Deep tunnelling of CD₃ in 3-methylfuran-2,5-dione

The CD₃ group of 3-methylfuran-2,5-dione (SMILES CC1=CC(=O)OC1=O) turns about its C–C bond. In cm⁻¹, on 2π-periodic functions,

H = −2.75 d²/dφ² + V, V = 336(1 − cos 3φ)/2 − 6(1 − cos 6φ)/2.

V was fitted to MP2/def2-TZVP energies along a relaxed scan, and F = 2.75 comes from the reduced moment of inertia; the rounded numbers define H.

The ground state, of energy E₀, has period 2π/3. The lowest level whose state gains a phase exp(2πi/3) over that angle lies higher by δ. Bound δ without subtracting two energies. All claims are about this model, not about experiment.

Bounds on E₀, δ and the integrals M and R are rounded outwards (lower ones down, upper ones up), but the tabulated q± and ψ± to the nearest. Ratios, percentages and bounds on δ come from the printed numbers.

Put θ = 3φ, let ψ be the ground state, and write M = ∫ψ² dθ and R = ∫ψ⁻² dθ over one period. Write the other state as fψ, with f(θ + 2π) = exp(2πi/3)f(θ). Then δ = min 24.75∫ψ²|f′|²/∫ψ²|f|². Over any period f changes by √3|f|, so by Cauchy–Schwarz 3|f|² ≤ R∫ψ²|f′|², and δ ≥ 74.25/(MR). Since 4·6 < 336, V rises all the way from θ = 0 to π, and ψ falls. Now try f = 1 + (exp(2πi/3) − 1)t, with t(θ) = R⁻¹∫₀^θ ψ⁻². It has |f|² = 1 − 3t(1 − t), and ψ²t ≤ θ/R up to π, so ∫ψ²|f|² ≥ M − 3π²/R and δ ≤ 74.25/(MR − 3π²).

A rough E₀ is enough. With c = cos θ, exp(1.66c) has local energy 93.7989 − 126.915c + 74.2011c² ≥ 39.5, which is Barta's lower bound. The state cos^6(θ/2) has ⟨c⟩ = 6/7 and energy 24.75·6²/44 + 336/14 − 6·13/(7·8) ≈ 20.25 + 24.00 − 1.39. So 39.5 ≤ E₀ ≤ 42.9.

Start at the barrier top with ψ = 1, ψ′ = 0, and follow ψ″ = qψ, q = (V − E₀)/24.75, into the well. By Sturm's comparison a larger q makes ψ larger. On 4 steps of 45°, use q₊ = (max V − 39.5)/24.75 or q₋ = (min V − 42.9)/24.75, with values of ψ± at each step's end:

θ | V | q₋ | q₊ | ψ₋ | ψ₊
180° to 135° | 336.0 to 283.8 | 9.733 | 11.98 | 5.84 | 7.61
135° to 90° | 283.8 to 162.0 | 4.812 | 9.870 | 39.1 | 93.9
90° to 45° | 162.0 to 46.2 | 0.1336 | 4.949 | 110 | 647
45° to 0° | 46.2 to 0.0 | −1.733 | 0.2710 | held | 1870

The first entries are cosh(3.120π/4) and cosh(3.461π/4). ψ₋ is held constant from the step on which it would turn down, since the true ψ keeps rising. Integrating exactly, M ≤ 2∫ψ₊² ≤ 2810000 and R ≤ 2∫ψ₋⁻² ≤ 0.643, which already proves δ ≥ 4.10×10⁻⁵ cm⁻¹. The table refines the steps, and its starred rows use 42.656 ≤ E₀ ≤ 42.658, from 9 plane waves and a Schur complement.

steps | M | R | δ | upper/lower | time
4 | [28700, 2810000] | [0.578, 0.643] | [4.10×10⁻⁵, 0.00449] | 110 | 1 ms
20 | [234000, 645000] | [0.5801, 0.5883] | [0.000195, 0.000548] | 2.8 | 2 ms
100 | [333000, 462000] | [0.5812, 0.5857] | [0.000274, 0.000384] | 1.40 | 7 ms
500 | [356000, 432000] | [0.5815, 0.5853] | [0.000293, 0.000359] | 1.23 | 40 ms
2500 | [361000, 426000] | [0.5816, 0.5852] | [0.000297, 0.000354] | 1.19 | 200 ms
2500* | [365900, 368500] | [0.584870, 0.584908] | [0.0003444, 0.0003471] | 1.0078 | 200 ms
20000* | [367020, 367380] | [0.5848859, 0.5848923] | [0.00034554, 0.00034594] | 1.0012 | 1.4 s

At 2500 steps the rough E₀ accounts for 96% of ln(upper/lower). In the end E₀ is known to 0.002 cm⁻¹ and δ to 4.0×10⁻⁷, or 0.12% of itself; subtraction would need both levels to 9 digits (uncertified, it gives 0.00034571). Half a tunnelling period of the CD₃ group in 3-methylfuran-2,5-dione is about 4.8×10⁻⁸ s. Mathieu's deep-well formula 148.5·√(2/π)·s^(3/4)·exp(−4√s), with s = 336/24.75 ≈ 13.5758 and the term −6(1 − cos 6φ)/2 ignored, gives 0.000333, or 0.964 times the lower bound.

Gaps and ratios use the printed bounds unless stated. Intermediate decimals and uncertified values are each rounded from full precision. The final bounds are the row with 20000 steps, and the worked staircase is the first row.